A lower bound from overlapping impurity models for a C₁₂H₁₂ non-Kekulé diradical with one square in the Hubbard model

The molecule is C₁₂H₁₂, with the SMILES [CH2]C([CH2])=CC=C(C=C)C1=CC=C1. Its 12 carbons, numbered in that order, have one π orbital each, and the 12 bonds are 1–2–3, 4–5–6–7–8, 9–10–11–12, 2–4, 6–9 and 9–12. The Hamiltonian is H = −t Σ hᵢⱼ + U Σ nᵢ↑nᵢ↓, where hᵢⱼ = Σσ (c†ᵢσ cⱼσ + h.c.) hops along a bond. Here t = 1 and U = 1, so energies are in units of t.

We bound E₀, the lowest energy of this finite lattice model with 12 π electrons, by writing H as small impurity models plus free electrons.

Bounds are rounded outwards (lower ones down, upper ones up). Gaps and their percentages come from the printed numbers.

The Hückel levels are ±2.288, ±1.879, ±1.532, ±0.874, ±0.347 and 0 (twice), so 12 free electrons leave an open shell, with two in the two orbitals at 0. The best determinant found, with Sᶻ = 1, gives −11.124 and a Lanczos vector of spin 1 over 853,776 determinants gives E₀ ≤ −11.328. The difference, 0.204, serves as the correlation energy.

Let P be the spin-summed density matrix of free electrons at a temperature τ. For τ = 0.2, the best of seven tried for single atoms, the chemical potential is 0.00 and the occupations, each rounded from its full value, are over 1.99 (×3), 1.98, 1.70, 1.00 (×2), 0.30, 0.02 and under 0.01 (×3). In P, atom i is tied to just one other orbital, its bath fᵢ ∝ Σ Pᵢⱼcⱼ over j ≠ i. Since n↑n↓ = 0.5(n − 1)² + 0.5(n − 1), we take from H, for each atom, the two-orbital piece 0.5(nᵢ − 1)² − vΣσ(c†ᵢσfᵢσ + h.c.), with fᵢ normalized. What remains has no interaction, and the lowest energies of all the parts add up to a lower bound, although the fᵢ overlap. A piece's lowest energy is 0.25 − √(0.0625 + 4v²). Below, fᵢ is row i of 100P, rounded and without its smallest entries, for the first of the equivalent atoms; v is tuned; and the slack is the piece's mean in the symmetry-averaged trial state less its bound.

atoms | fᵢ ∝ | v | energy ≥ | slack
1, 3 | 63c₂ − 20c₅ + 8c₉ − 6c₁₁ + 4c₇ | 0.11 | −0.0831 | 0.074
2 | 63c₁ + 63c₃ + 43c₄ − 8c₆ + 4c₈ | 0.83 | −1.4288 | 0.021
4 | 75c₅ + 43c₂ − 20c₉ + 16c₁₁ − 12c₇ | 0.23 | −0.2736 | 0.037
5 | 75c₄ + 50c₆ − 20c₁ − 20c₃ − 16c₈ − 6c₁₀ − 6c₁₂ | 0.4 | −0.5882 | 0.019
6 | 58c₉ + 50c₅ + 46c₇ − 28c₁₁ − 8c₂ | 0.31 | −0.4186 | 0.034
7 | 85c₈ + 46c₆ − 12c₄ − 5c₁₀ − 5c₁₂ + 4c₁ + 4c₃ | 0.57 | −0.9171 | 0.011
8 | 85c₇ − 23c₉ + 17c₁₁ − 16c₅ + 4c₂ | 0.22 | −0.2561 | 0.026
9 | 58c₆ + 42c₁₀ + 42c₁₂ − 23c₈ − 20c₄ + 8c₁ + 8c₃ | 0.19 | −0.2049 | 0.054
10, 12 | 56c₁₁ + 42c₉ − 6c₅ − 5c₇ | 0.12 | −0.0966 | 0.087
11 | 56c₁₀ + 56c₁₂ − 28c₆ + 17c₈ + 16c₄ − 6c₁ − 6c₃ | 0.18 | −0.1883 | 0.050

The 12 pieces add up to at least −4.635. H's one-body matrix less theirs has eigenvalues e = ±1.803, ±1.069, ±0.675, ±0.140, ±0.004 and 0 (twice), and the remainder is Σ e(n − 1) over those orbitals. With 12 electrons Σ e(n − 1) is at least −7.382, so E₀ ≥ −7.382 − 4.635 = −12.017. The 12 pieces' slacks add up to 0.574, which is 83% of the 0.689 between this and the upper bound.

With P unrounded, τ sets how far the baths reach. A piece can also be a bond with its baths (orthogonalized to it and each other), any one-body terms and tuned shares of U. Each bound is found and verified in about 0.1 s for atoms and 0.7 s for bonds, and gaps are shares of the correlation energy.

τ | neighbours' share of Σ Pᵢⱼ², i ≠ j | E₀ ≥ from 12 atoms | gap | E₀ ≥ from 12 bonds | gap
0.1 | 87% | −12.064 | 361% | −11.586 | 126%
0.2 | 91% | −12.005 | 332% | −11.574 | 121%
0.3 | 94% | −12.015 | 337% | −11.566 | 117%
0.5 | 97% | −12.153 | 404% | −11.549 | 108%
0.7 | 99% | −12.255 | 454% | −11.553 | 110%
1 | 99.5% | −12.338 | 495% | −11.579 | 123%
2 | >99.9% | −12.423 | 537% | −11.617 | 142%

At τ = 0.5, the 15 connected triples with their baths (up to six orbitals, 26 s) give E₀ ≥ −11.397, a gap of 34%. Without baths, the bounds and gaps are −13.843 (1233%) for atoms, −13.017 (828%) for bonds, −12.345 (499%) for triples and −11.727 (196%) for connected sets of four. At best, −11.397 ≤ E₀ ≤ −11.328. At other U, the best of those temperatures give:

U | best determinant | E₀ ≤ | τ | E₀ ≥ from atoms | gap | τ | E₀ ≥ from bonds | gap
0.5 | −12.473 | −12.526 | 0.1 | −12.829 | 572% | 0.3 | −12.624 | 185%
2 | −8.646 | −9.284 | 0.5 | −10.626 | 210% | 1 | −9.696 | 65%
4 | −5.441 | −6.465 | 1 | −8.405 | 189% | 1 | −7.004 | 53%
8 | −2.926 | −3.795 | 2 | −5.426 | 188% | 2 | −4.208 | 48%